Random isotopes in a harmonic rock-salt lattice: the zero-point energy

Atoms of mass 1 (A) and 1/2 (B) on an infinite rock-salt lattice of A and B atoms move in three dimensions. A spring along the unit vector d costs ½K(d·(x_i − x_j))², with K = 4 to first neighbours (3 springs per atom) and K = 1 to second neighbours (6 springs per atom). Independently, with probability 1/4, each B atom has its mass multiplied by 1/9.
Bound the quantum ground-state energy per atom, e, with ħ = 1.

Bounds and ranges, including those in percent, are rounded outwards (lower ends down, upper ends up). Gaps and other percentages come from the printed bounds.

Let ξ = 1 or 9 be the factor on a B atom's inverse mass, so that ξ_k = ⟨ξᵏ⟩ = 3, 21, 183, 1641. With D the force-constant matrix in mass-weighted coordinates, e = ½ tr √D per atom. This is 6.03960 to 6.04111 if every ξ = 1, and 13.28041 to 13.29001 if every ξ = 9. It is jointly concave in the ξ's and, as a trace norm, jointly convex in their square roots. By Jensen's inequality, the uniform crystal with ξ = 3 gives e ≤ 8.6788, and that with ξ = 9/4 = ⟨√ξ⟩² gives e ≥ 7.8365. With Φ the force constants, D has the spectrum of D′ = √Φ M⁻¹ √Φ, which is linear in the ξ's. Raising one ξ lowers D′^(−1/2), and with it the slope of e in any other, so e is also concave in the probability. Two pure domains thus give e ≥ 3/4 × 6.03960 + 1/4 × 13.28041 ≥ 7.8498.

At most μ₀ = 3 modes per atom can have ω > 0. The moments μ_k = tr Dᵏ per atom are sums over closed walks on the atoms. Staying has the matrix weight Σ K ddᵀ/m, and stepping along a spring −K ddᵀ/m. Using one B atom j times brings a factor ξ_j:
μ₁ = 18 + 36ξ₁ = 126
μ₂ = 222 + 192ξ₁ + 864ξ₂ + 24ξ₁² = 19158
μ₃ = 2811 + 3456ξ₁ + 6912ξ₂ + 20736ξ₃ + 1728ξ₁ξ₂ + 24ξ₁³ = 4062531
μ₄ = 72957/2 + 56832ξ₁ + 122880ξ₂ + 8448ξ₁² + 221184ξ₃ + 6144ξ₁ξ₂ + 497664ξ₄ + 55296ξ₁ξ₃ + 27744ξ₂² + 2880ξ₁²ξ₂ + 72ξ₁⁴ = 1807073229/2

Now 2e sums ω over the modes, and μ_k sums ω²ᵏ. By Hölder's inequality, e ≤ ½√(μ₀μ₁) ≤ 9.7212 and e ≥ ½√(μ₁³/μ₂) ≥ 5.1091. Polynomials that are nonnegative for ω ≥ 0 and have no odd power beyond ω, summed over the modes, do better:
(ω − 4)²(ω − 15)²(ω² + 38ω + 421) = ω⁶ − 542ω⁴ + 119461ω² − 823080ω + 1515600 ≥ 0, so 1646160e ≤ 1515600μ₀ + 119461μ₁ − 542μ₂ + μ₃, or e ≤ 8.0660.
ω(ω − 5)²(ω − 15)²(19ω³ + 760ω² + 10225ω + 48000) = 19ω⁸ − 9725ω⁶ + 1530625ω⁴ − 86484375ω² + 270000000ω ≥ 0, so 540000000e ≥ 86484375μ₁ − 1530625μ₂ + 9725μ₃ − 19μ₄, or e ≥ 7.2485.

Such polynomials with n double roots need the moments up to μ_2n, and the best roots are Gauss nodes. The moments are exact, from an expansion in the fluctuations of ξ with the listed number of terms.
n | μ_2n/μ_(2n−1) | terms | e ≥ | e ≤ | gap/upper bound | seconds from n − 1 to n
2 | 222 | 11676 | 7.249 | 8.065 | 10% | 0.03
3 | 226 | 154212 | 7.483 | 7.976 | 6.2% | 0.4
4 | 229 | 1903776 | 7.6622 | 7.8778 | 2.7% | 5
The moments haven't caught up with the lower bound from uniform crystals, and 7.8498 ≤ e ≤ 7.8778.

The random mixture lies at most 0.36% above two pure domains. At other probabilities, with n = 3 or the domains for the lower bound:
probability | μ₁ | μ₂ | e ≥ | e ≤ | excess over domains
0.1 | 82.8 | 8421.36 | 6.763 (domains) | 6.839 | at most 1.2%
0.5 | 198 | 37206 | 9.660 (domains) | 9.783 | at most 1.3%
0.75 | 270 | 55446 | 11.470 (domains) | 11.563 | at most 0.81%
0.9 | 313.2 | 66482.16 | 12.556 (domains) | 12.622 | at most 0.53%